The total spin of the ground state of a Heisenberg magnet on a graph of six sites and eight bonds

Site i has spin sᵢ and spin vector Sᵢ (ħ = 1). How large can the total spin of a ground state be, and how much does a larger spin cost?
  (a) H = 3S₁·S₂ + 3S₁·S₃ + 3S₁·S₄ + 3S₂·S₃ + 3S₂·S₄ + S₃·S₄ − S₄·S₅ + 3S₅·S₆, with all spins 3/2
  (b) H = S₁·S₂ + S₁·S₃ + S₁·S₄ + S₂·S₃ + S₂·S₄ + S₃·S₄ + S₄·S₅ + S₅·S₆, with all spins 1/2
  (c) H = S₁·S₂ + S₁·S₃ + S₁·S₄ + S₂·S₃ + S₂·S₄ + S₃·S₄ + 4S₄·S₅ + 4S₅·S₆, with all spins 1

Bounds are rounded outwards (lower ones down, upper ones up). Percentages come from the rounded numbers as printed.

(a) First take the state with
  S₃ + S₄ (spin 3) and S₁ + S₂ (spin 3) coupled to spin 0, with scalar product −12
  the singlet S₅·S₆ = −15/4
In a group of sites at its largest spin p, Sᵢ acts as sᵢ/p times the group's spin, and an inner bond gives sᵢsⱼ. A bond between separate factors of the state gives ⟨Sᵢᶻ⟩⟨Sⱼᶻ⟩. This gives ⟨H⟩ = 3·(9/4) + 3·(−3) + 3·(−3) + 3·(−3) + 3·(−3) + 9/4 + 3·(−15/4) = −153/4 = −38.25.

Over all pairs of a group with total spin S, Σ Sᵢ·Sⱼ = [S(S+1) − Σ sᵢ(sᵢ+1)]/2. Two groups of sites whose spins add up to p and q have, at total spin S, a scalar product of at least [S(S+1) − p(p+1) − q(q+1)]/2. When a block's field μ equals one of its allowed values of S, S(S+1)/2 − μS is least there. A multiplet of spin 1 or more has a member with Σᵢ Sᵢᶻ ≥ 1. On it, write H as the sum of the left sides in
  2(−S₃·S₄) ≥ −9/2
  −S₄·S₅ ≥ −9/4
  3[S₅·S₆ − (S₅ + S₆)ᶻ] ≥ 3[(2 − 2·(15/4))/2 − 1] = −45/4
  3[S₁·S₂ + S₁·S₃ + S₁·S₄ + S₂·S₃ + S₂·S₄ + S₃·S₄ − (S₁ + S₂ + S₃ + S₄)ᶻ] ≥ 3[(2 − 4·(15/4))/2 − 1] = −45/2
  3Σᵢ Sᵢᶻ ≥ 3
The shared terms add up: −2 + 3 = 1 for S₃·S₄; −3 + 3 = 0 for S₅ᶻ, S₆ᶻ, S₁ᶻ, S₂ᶻ, S₃ᶻ, S₄ᶻ. So its energy is at least −75/2 = −37.5.

Every ground state therefore has spin 0, and reaching spin 1 costs at least −75/2 + 153/4 = 3/4 = 0.75. Numerically (uncertified) the two energies are −38.863 and −36.625, so that is 34% of the true cost.

(b) First take 3a − b, where a = (1,2)(3,4)(5,6), b = (1,2)(3,6)(4,5) are products of singlets (↑↓ − ↓↑)/√2. Between two of them, Sᵢ·Sⱼ is −3/4 or 3/4 times the overlap if their bonds link i to j in an odd or even number of steps, and otherwise 0. So
  ⟨a|H|a⟩ = (3/4)(−1 − 1 − 1) = −9/4
  ⟨a|b⟩ = −1/2, ⟨a|H|b⟩ = (−3/8)(−1 − 1 − 1 − 1) = 3/2
  ⟨b|H|b⟩ = (3/4)(−1 − 1) = −3/2
and ⟨H⟩ = [9·(−9/4) − 6·(3/2) − 3/2]/[9 − 6·(−1/2) + 1] = −123/52 ≤ −2.3653.

If the spins of two groups of sites add up to p ≥ q, the scalar product of their spin vectors is at least −q(p + 1). A multiplet of spin 1 or more has a member with Σᵢ Sᵢᶻ ≥ 1. On it, write H as the sum of the left sides in
  S₄·S₅ ≥ −(1/2)·(3/2) = −3/4
  S₅·S₆ − (S₅ + S₆)ᶻ ≥ (2 − 2·(3/4))/2 − 1 = −3/4
  S₁·S₂ + S₁·S₃ + S₁·S₄ + S₂·S₃ + S₂·S₄ + S₃·S₄ − (S₁ + S₂ + S₃ + S₄)ᶻ ≥ (2 − 4·(3/4))/2 − 1 = −3/2
  Σᵢ Sᵢᶻ ≥ 1
Here −1 + 1 = 0 for S₅ᶻ, S₆ᶻ, S₁ᶻ, S₂ᶻ, S₃ᶻ, S₄ᶻ. So its energy is at least −2.

Every ground state therefore has spin 0, and reaching spin 1 costs at least −2 + 123/52 = 19/52 ≥ 0.3653. Numerically the two energies are −2.366 and −1.707, so that is 55% of the true cost.

(c) First take the state with
  S₁ + S₅ (spin 2) and S₄ + S₆ (spin 2) coupled to spin 0, with scalar product −6
  the singlet S₂·S₃ = −2
This gives ⟨H⟩ = −3/2 − 2 + 4·(−3/2) + 4·(−3/2) = −31/2 = −15.5.

A multiplet of spin 2 or more has a member with Σᵢ Sᵢᶻ ≥ 2. On it, write H as the sum of the left sides in
  (1/2)S₄·S₅ ≥ −(1/2)·1·2 = −1
  (1/2)[S₅·S₆ − 2(S₅ + S₆)ᶻ] ≥ (1/2)[(6 − 2·2)/2 − 4] = −3/2
  (7/2)S₅·(S₄ + S₆) ≥ −(7/2)·1·3 = −21/2
  S₁·S₂ + S₁·S₃ + S₁·S₄ + S₂·S₃ + S₂·S₄ + S₃·S₄ − (S₁ + S₂ + S₃ + S₄)ᶻ ≥ (2 − 4·2)/2 − 1 = −4
  Σᵢ Sᵢᶻ ≥ 2
Here 1/2 + 7/2 = 4 for S₄·S₅, S₅·S₆; −(1/2)·2 + 1 = 0 for S₅ᶻ, S₆ᶻ; −1 + 1 = 0 for S₁ᶻ, S₂ᶻ, S₃ᶻ, S₄ᶻ. So its energy is at least −15.

Every ground state therefore has spin at most 1, and reaching spin 2 costs at least −15 + 31/2 = 1/2 = 0.5. Numerically the two energies are −15.547 and −13.320, so that is 22% of the true cost.